One biased qubit and one mode with rotating-wave coupling

With Pauli matrices X, Y, Z and an untruncated oscillator a, in units of a's quantum,
H = 0.25X + Z + a†a + [(X − iY)a† + h.c.].
Bound the ground energy E from below, by sums of squares and by constraints on the ground state's moments.

Bounds are rounded outwards (lower ones down, upper ones up). Gaps and percentages come from the printed numbers, unless stated otherwise.

H is real. A Ritz state with up to 6 quanta gives E ≤ −1.66169680, which is S ≈ 0.631 below the uncoupled level at −1.031. Dropping the square A†A with A = X − iY + a leaves −2 + 0.25X − Z, so E ≥ −3.0308, a gap of 2.2 S.

Any other squares A†A may be dropped too, if what remains acts on the qubit alone. Letting A combine a, a† and qubit operators of the same symmetry gives −2.2076, closing 60% of that gap. Further terms in A, the best pair first, with the runners-up in brackets:
Za and Za†: −1.6805, 99% closed (in their place, the pair with Xa would reach about −2.1988 and that with iYa −2.2076).
Xa and Xa†: −1.6632, 99.9% closed (in their place, the pair with iYa would reach about −1.6632).

Pruned and rounded, such a certificate is H = R + Σ Qᵢⱼvᵢ†vⱼ, with Q positive semidefinite and given by its lower triangle:
v = (1, X, iY, a, a†, Za, Za†),
Q = [0.1; 0.12, 0.76; 0.01, −0.35, 0.6; −0.06, 0.31, −0.29, 0.31; 0.06, 0.18, 0.11, 0.02, 0.15; −0.08, −0.39, 0.39, −0.15, 0, 0.36; 0.08, 0.21, 0.12, 0, 0.15, −0.02, 0.18].
Expanding reproduces H's terms with oscillators, here up to adjoints:
Xa: 0.31 + 0.18 + 0.39 + 0.12 = 1
iYa: 0.39 + 0.21 + 0.29 + 0.11 = 1
a†a: 0.31 + 0.15 + 0.36 + 0.18 = 1
a: −0.06 + 0.06 = 0
Za: −0.08 + 0.08 = 0
a²: 0.02 − 0.02 = 0
Za†a: −2·0.15 + 2·0.15 = 0
What remains is R = −1.79 + 0.01X, whose lowest eigenvalue gives E ≥ −1.8. This short version closes 90% of the first gap.

Allowing every A that is linear in the oscillator is the same as minimizing ⟨H⟩ over moments of degree 2 with all ⟨A†A⟩ ≥ 0, and gives −1.6632. An eigenstate also has ⟨[H, O]⟩ = 0, which that optimum violates. For example, with shares from unrounded bounds:
[H, Xa] = −1 − Z − Xa + 2iYa + 2(Za² − Za†a) has the mean −0.081. Imposed alone, it closes 34% of what is left.
[H, iYa] = −1 − Z + 2Xa − iYa − 0.5Za − 2(Za² + Za†a) has the mean 0.084. Imposed alone, it closes 24% of what is left.
[H, Za] = X − iY − 0.5iYa − Za − 2(Xa² − Xa†a) − 2i(Ya² + Ya†a) has the mean 0.020. Imposed alone, it closes 2.7% of what is left.
A ground state has ⟨O†[H, O]⟩ ≥ 0 as well, since O cannot lower its energy. One case limits the fourth moment:
O = a²: ⟨2Xa†²a − 2iYa†²a + 2a†²a²⟩ ≤ 0.

In the table O runs over the products whose commutator fits the degree, and ⟨Oᵢ†[H, Oⱼ]⟩ is a positive matrix.
constraints | moments | lower bound | gap/S | time
degree 2: squares | 13 | −1.6632 | 0.0024 | 10 ms
and [H, O] | 13 | −1.66234 | 0.0010 | 10 ms
and O†[H, O] | 13 | −1.66234 | 0.0010 | 10 ms
degree 4: squares alone | 32 | −1.6632 | 0.0024 | 20 ms
and O†[H, O] for O = a² | 32 | −1.66194 | 3.9e-4 | 20 ms
and [H, O] | 32 | −1.661757 | 9.5e-5 | 30 ms
and O†[H, O] | 32 | −1.66169681* | 1.6e-8 | 30 ms
*Proved, but the solver was too inaccurate to tell whether these constraints give more.
Squares of degree 4 alone gain nothing, as their quartic terms cannot cancel. The solver's residuals are bounded with the ground state's ‖aᵏψ‖ ≤ 2ᵏ, which follows from taking those powers for O. Maximizing ⟨H⟩ under the last row's constraints gives E ≤ −1.6616943 with no trial state.

With ⟨H⟩ held below the Ritz bound, the sixth row encloses these moments of the equal mixture of ground states:
moment | first row's optimum (uncertified) | proved
⟨X⟩ | −0.656 | [−0.658, −0.654]
⟨Z⟩ | −0.241 | [−0.2445, −0.2441]
⟨Xa⟩ | −0.607 | [−0.6251, −0.6244]
⟨iYa⟩ | −0.416 | [−0.390, −0.388]
⟨a²⟩ | 0.191 | [0.2354, 0.2364]
⟨a†a⟩ | 0.788 | [0.771, 0.776]